Magnetization steps of spins 1/2 on a pair of 6-rings joined by one bond

All 12 sites have spin s = 1/2. H = Σ J Sᵢ·Sⱼ over 13 bonds:
J = 1 on 1–2, 1–6, 1–7, 2–3, 3–4, 4–5, 5–6, 7–8, 7–12, 8–9, 9–10, 10–11, 11–12
Bound the lowest energy E(S) of each total spin. With M the total Sᶻ, which M are provably the ground state's in H − hM?

Bounds on E(S) are rounded outwards (lower ones down, upper ones up), and the largest ε is rounded up. Gaps, steps and percentages come from the printed numbers.

The polarized state has E(6) = 13×0.25 = 3.25. A magnon Σ uᵢS⁻ᵢ lowers this by ε if εuᵢ = Σⱼ J sⱼ(uᵢ − uⱼ). Here Σⱼ J sⱼ is 1.5 on {1,7} and 1 on {2…6,8…12}, which leads to ε(ε − 1/2)³(ε − 3/2)³(ε − 2)(ε⁴ − 5ε³ + (31/4)ε² − (15/4)ε + 1/4) = 0. The largest ε is the top root of ε⁴ − 5ε³ + (31/4)ε² − (15/4)ε + 1/4, just under 2.4212. Magnons are bosons whose hard cores and SᶻSᶻ repulsion (J > 0) only raise the energy, so E(6 − k) ≥ 3.25 − 2.4212k, and ε is the saturation field.

For S = 2, split H − 2M into solvable pieces, whose minima add up to a lower bound. S(A) sums the spins on the sites A, and a ⊗ b → c gives the sizes of two spins and of their sum. M′ is a piece's own M:
  0.4 S₁·S₂ − 0.4M′ is least at 1/2 ⊗ 1/2 → 0: 0.4×(−0.75) − 0.4×0 = −0.3; likewise S₁·S₆, S₇·S₈ and S₇·S₁₂
  0.6 S₁·S₇ − 0.6M′ is least at 1/2 ⊗ 1/2 → 0: 0.6×(−0.75) − 0.6×0 = −0.45
  S₂·S₃ − M′ is least at 1/2 ⊗ 1/2 → 0: −0.75 − 1×0 = −0.75; likewise S₅·S₆, S₈·S₉ and S₁₁·S₁₂
  S₃·S₄ − M′ is least at 1/2 ⊗ 1/2 → 0: −0.75 − 1×0 = −0.75; likewise S₄·S₅, S₉·S₁₀ and S₁₀·S₁₁
  0.4 S₁·S(2,6) − 0.6M′ is least at 1/2 ⊗ 1 → 1/2: 0.4×(−1) − 0.6×(1/2) = −0.7; likewise S₇·S(8,12)
  0.2 S₁·S(2,6,7) is least at 1/2 ⊗ 3/2 → 1: 0.2×(−1.25) = −0.25; likewise S₇·S(1,8,12)
Bonds in several pieces get their full J: 2×0.4 + 0.2 = 1 on 1–2; 0.6 + 2×0.2 = 1 on 1–7 (and bonds equivalent by symmetry). The pieces' fields total 2×0.6 + 2×0.4 = 2 on 1, 7; 1 + 0.6 + 0.4 = 2 on 2, 6, 8, 12; 2×1 = 2 on 3, 4, 5, 9, 10, 11. The sum is −4×0.3 − 0.45 − 4×0.75 − 4×0.75 − 2×0.7 − 2×0.25 = −9.55, so at M = S, E(S) ≥ −9.55 + 2S.

A moment bound minimizes ⟨H⟩ requiring only ⟨O†O⟩ ≥ 0 for spin polynomials O of a given degree (at degree 3, scalars and vectors on connected sites), and that S² acts as S(S+1) in the moments used. From degree 2 it also uses two facts about a sector's lowest state: ⟨[H, Sᵢ·Sⱼ×Sₖ]⟩ = 0, and ⟨[O, [H, O]]⟩ ≥ 0 for O = Σ c Sᵢ·Sⱼ. At S = 2 the sizes are 19 (<0.1 s), 290 (0.2 s) and 421 (0.2 s) moments. Certified bounds on E(S), with the pieces retuned for each S:
S | multiplets | magnons ≥ | pieces ≥ | degree 1 ≥ | degree 2 ≥ | degree 3 ≥ | trial ≤
5 | 11 | 0.828 | 0.750 | −4.526 | 0.828 | 0.828 | 0.829
4 | 54 | −1.593 | −1.550 | −6.284 | −1.201 | −1.129 | −1.097
3 | 154 | −4.014 | −3.550 | −7.683 | −2.992 | −2.903 | −2.852
2 | 275 | −6.435 | −5.550 | −8.725 | −4.420 | −4.364 | −4.334
1 | 297 | −8.856 | −6.250 | −9.413 | −5.297 | −5.242 | −5.183
0 | 132 | −11.278 | −6.250 | −9.751 | −5.712 | −5.709 | −5.708

Relative to the spectrum's width, about 3.25 + 5.708 = 8.958, the worst gaps to the trial energies are 62% for magnons (at S = 0), 14% for pieces (at S = 2), 60% for degree 1 (at S = 5), 1.6% for degree 2 (at S = 3) and 0.66% for degree 3 (at S = 1).

M = S is lowest wherever its trial energy − hS is below the lower bound − hS′ of every other spin S′. That proves these steps below saturation:
  M = 0 between h = 0 and −5.242 + 5.708 = 0.466
  M = 1 between h = −5.183 + 5.709 = 0.526 and −4.364 + 5.183 = 0.819
  M = 2 between h = −4.334 + 5.242 = 0.908 and −2.903 + 4.334 = 1.431
  M = 3 between h = −2.852 + 4.364 = 1.512 and −1.129 + 2.852 = 1.723
  M = 4 between h = −1.097 + 2.903 = 1.806 and 0.828 + 1.097 = 1.925
  M = 5 between h = 0.829 + 1.129 = 1.958 and 3.25 − 0.829 = 2.421
The widest of these, at 1/3 of the full M, spans 22% of the saturation field. The graph is bipartite, so Lieb–Mattis gives S = 0 at h = 0 without any numerics.